Casimir inequalities for the spin-1 Heisenberg three-leg ladder

Each cell n ∈ ℤ has spins aₙ, bₙ and cₙ of length 1 (ħ = 1), and

H = Σₙ [2 (aₙ·aₙ₊₁ + bₙ·bₙ₊₁ + cₙ·cₙ₊₁) + aₙ·bₙ + bₙ·cₙ].

Bound the ground-state energy per cell, e, in exact rationals by adding angular momenta.

Bounds are rounded outwards (lower ones down, upper ones up). The gap and percentages come from the printed bounds, and the one after “at most” is rounded up.

Averaged over n, let x = ⟨aₙ·aₙ₊₁ + cₙ·cₙ₊₁⟩/2, y = ⟨bₙ·bₙ₊₁⟩ and z = ⟨aₙ·bₙ + bₙ·cₙ⟩/2, so that e = 4x + 2y + 2z. A block here is two groups of spins, with one coupling inside each and one between them. The pairs in a group of total length A add up to [A(A + 1) − Σs(s + 1)]/2, and groups of lengths A ≥ B have a scalar product in [−B(A + 1), AB]. A block's lowest level, averaged over its images under the lattice's symmetries, is a linear inequality on the means, and a linear program combines these.

Single bonds give x ≥ −2, y ≥ −2 and z ≥ −2, so e ≥ −8 − 4 − 4 = −16.

Blocks of three spins:
- a₂·(a₁ + a₃) ≥ −1×(2 + 1), so x ≥ −3/2 (the last optimum had −2).
- b₂·(b₁ + b₃) ≥ −1×(2 + 1), so y ≥ −3/2 (was −2).
- b₁·(a₁ + c₁) ≥ −1×(2 + 1), so z ≥ −3/2 (was −2).
Then e = 4x + 2y + 2z ≥ −6 − 3 − 3 = −12. An optimal point is x = −3/2, y = −3/2, z = −3/2.

Blocks of four spins:
- a₂·(a₁ + b₂ + a₃) ≥ −1×(3 + 1), so 2x + z ≥ −4 (was −9/2).
- b₂·(b₁ + a₂ + b₃) ≥ −1×(3 + 1), so 2y + z ≥ −4 (was −9/2).
Then e = 2x + (2x + z) + (2y + z) ≥ −3 − 4 − 4 = −11. An optimal point is x = −3/2, y = −3/2, z = −1. Such blocks of five or six gain nothing in x, y and z alone.

All two-group blocks of up to six among seven consecutive spins (ordered a₁, b₁, c₁, a₂, …), with 10 unknowns, stay at −11.

From above, take products of blocks in which two groups at full length are coupled to their least total spin. The projection theorem gives the moments, and a bond between blocks has their product. Periods of 1, 2 and 3 cells were searched.
- Single spins, repeated every two cells: point a₁, c₁, b₂ up and b₁, a₂, c₂ down. Then x = −1, y = −1 and z = −1, so e ≤ −8.
- Pairs: nothing lower was found.
- Up to five spins: nothing lower was found.

Numerically, weighted clusters of 8 spins certify e ≥ −11.046 (0.2 s for the best cluster tried), and a matrix-product state of bond dimension 32 certifies e ≤ −9.836 (2 s). The gap between the rational bounds −11 and −8 is 3.00, about 31% of |e| ≈ 9.836. By the numerical bounds, the rational lower bound's own error is at most 39% of that gap.

The matrix-product state has x = −1.3154, y = −1.2580 and z = −1.0295 (uncertified). Its excess over −11, which includes its own error, is the sum of each inequality's slack times its multiplier:

inequality | slack | multiplier | product
x ≥ −3/2 | 0.1846 | 2 | 0.3692
2x + z ≥ −4 | 0.3397 | 1 | 0.3397
2y + z ≥ −4 | 0.4545 | 1 | 0.4545

These products, from the rounded means, add up to 1.1634.

With coupling J on the z bonds, e = 4x + 2y + 2Jz. Other blocks then matter too:
- b₂·(b₁ + a₂ + c₂ + b₃) ≥ −1×(4 + 1), so y + z ≥ −5/2.

J | optimal x, y, z | e ≥
0 to 2 | −3/2, −3/2, −1 | −9 − 2J
2 to 8 | −5/4, −1, −3/2 | −7 − 3J